Ground state of a quantum graph with two independent loops and five Dirichlet ends

The wires are AB, AC, BD, CH, DE, EF, EG, EH, GH, AO, BO, CO, DO, GO of length 1. On each, the Hamiltonian is −d²/dx². At an end marked O, ψ = 0. At the vertices A to H, ψ is continuous and its outgoing slopes add up to zero. Bound the lowest level λ₁.

Bounds are rounded outwards (lower ones down, upper ones up), and the tabulated energies are rounded up. Gaps come from the printed bounds.

The total length is 14, and cutting EF would isolate a part from O, so rearrangement onto an interval with one free end gives λ₁ ≥ π²/784 ≥ 0.0125.

The torsion function w solves −w″ = 1. Its vertex values, named after the vertices, obey Σ(own − neighbour's)/ℓ = Σℓ/2, summed over a vertex's wires, of lengths ℓ:

6A − 2B − 2C = 3
−2A + 6B − 2D = 3
−2A + 6C − 2H = 3
−2B + 6D − 2E = 3
−D + 4E − F − G − H = 2
−2E + 2F = 1
−2E + 6G − 2H = 3
−2C − 2E − 2G + 6H = 3

So (A, B, C, D, E, F, G, H) = (1073, 1087, 1292, 1348, 2117, 2397, 1640, 1963)/560.

wire | ℓ | w, with x from the first end | maximum | ∫w | ∫w²
AB | 1 | 1073/560 + 21x/40 − x²/2 | 2.054 at x = 21/40 | 2.012 | 4.049
AC | 1 | 1073/560 + 499x/560 − x²/2 | 2.313 at x = 499/560 | 2.195 | 4.832
BD | 1 | 1087/560 + 541x/560 − x²/2 | 2.408 at x = 541/560 | 2.257 | 5.116
CH | 1 | 323/140 + 951x/560 − x²/2 | 3.505 at H | 2.990 | 9.059
DE | 1 | 337/140 + 1049x/560 − x²/2 | 3.780 at E | 3.177 | 10.252
EF | 1 | 2117/560 + x − x²/2 | 4.280 at F | 4.114 | 16.945
EG | 1 | 2117/560 − 197x/560 − x²/2 | 3.780 at E | 3.438 | 11.880
EH | 1 | 2117/560 + 9x/40 − x²/2 | 3.806 at x = 9/40 | 3.726 | 13.892
GH | 1 | 41/14 + 603x/560 − x²/2 | 3.505 at H | 3.300 | 10.921
AO | 1 | 1073/560 − 793x/560 − x²/2 | 1.916 at A | 1.041 | 1.392
BO | 1 | 1087/560 − 807x/560 − x²/2 | 1.941 at B | 1.054 | 1.426
CO | 1 | 323/140 − 253x/140 − x²/2 | 2.307 at C | 1.237 | 1.975
DO | 1 | 337/140 − 267x/140 − x²/2 | 2.407 at D | 1.287 | 2.140
GO | 1 | 41/14 − 17x/7 − x²/2 | 41/14 at G | 65/42 | 3.111

For a positive function, the least value of −w″/w is a lower bound (Barta), so λ₁ ≥ 1/max w ≥ 0.2336. As a trial state, w gives λ₁ ≤ ∫w/∫w² ≈ 33.38/96.99, at most 0.3442.

Grounding one more vertex (ψ = 0 there) gives a lowest level of at most λ₂. The new torsion function peaks at 3.885 for A, 3.774 for B, 7/2 for C, 101/34 for D, 1.510 for E, 2.489 for F, 49/20 for G and 64/29 for H. With E grounded it has A = 18/13, B = 33/26, C = 18/13, D = 12/13, F = 1/2, G = 12/13, H = 33/26 and peaks on AC, so Barta gives λ₂ ≥ 0.662.

With more digits, the energy of w is 33.3756/96.9902 ≈ 0.34411, and its variance is 14/96.9902 − 0.34411² ≈ 0.02593. Temple's bound is 0.34411 − 0.02593/(0.662 − 0.34411), so λ₁ ≥ 0.2625, above Barta's 0.2336. Each further step solves −v″ = w and replaces w by v. The table gives its energy and variance, and Temple's bound both with λ₂ ≥ 0.662 and with λ₂ ≥ 1.08, which an exact count of levels proves.

step | upper | variance | lower, with 0.662 | with 1.08 | smaller gap/upper | time so far
1 | 0.34412 | 0.02593 | 0.2625 | 0.3088 | 10% | <1 ms
2 | 0.33122 | 0.000915 | 0.3284 | 0.3299 | 0.40% | 2 ms
3 | 0.330149 | 8.2×10⁻⁵ | 0.32990 | 0.33003 | 0.036% | 4 ms
4 | 0.3300507 | 7.5×10⁻⁶ | 0.3300281 | 0.3300406 | 0.0031% | 6 ms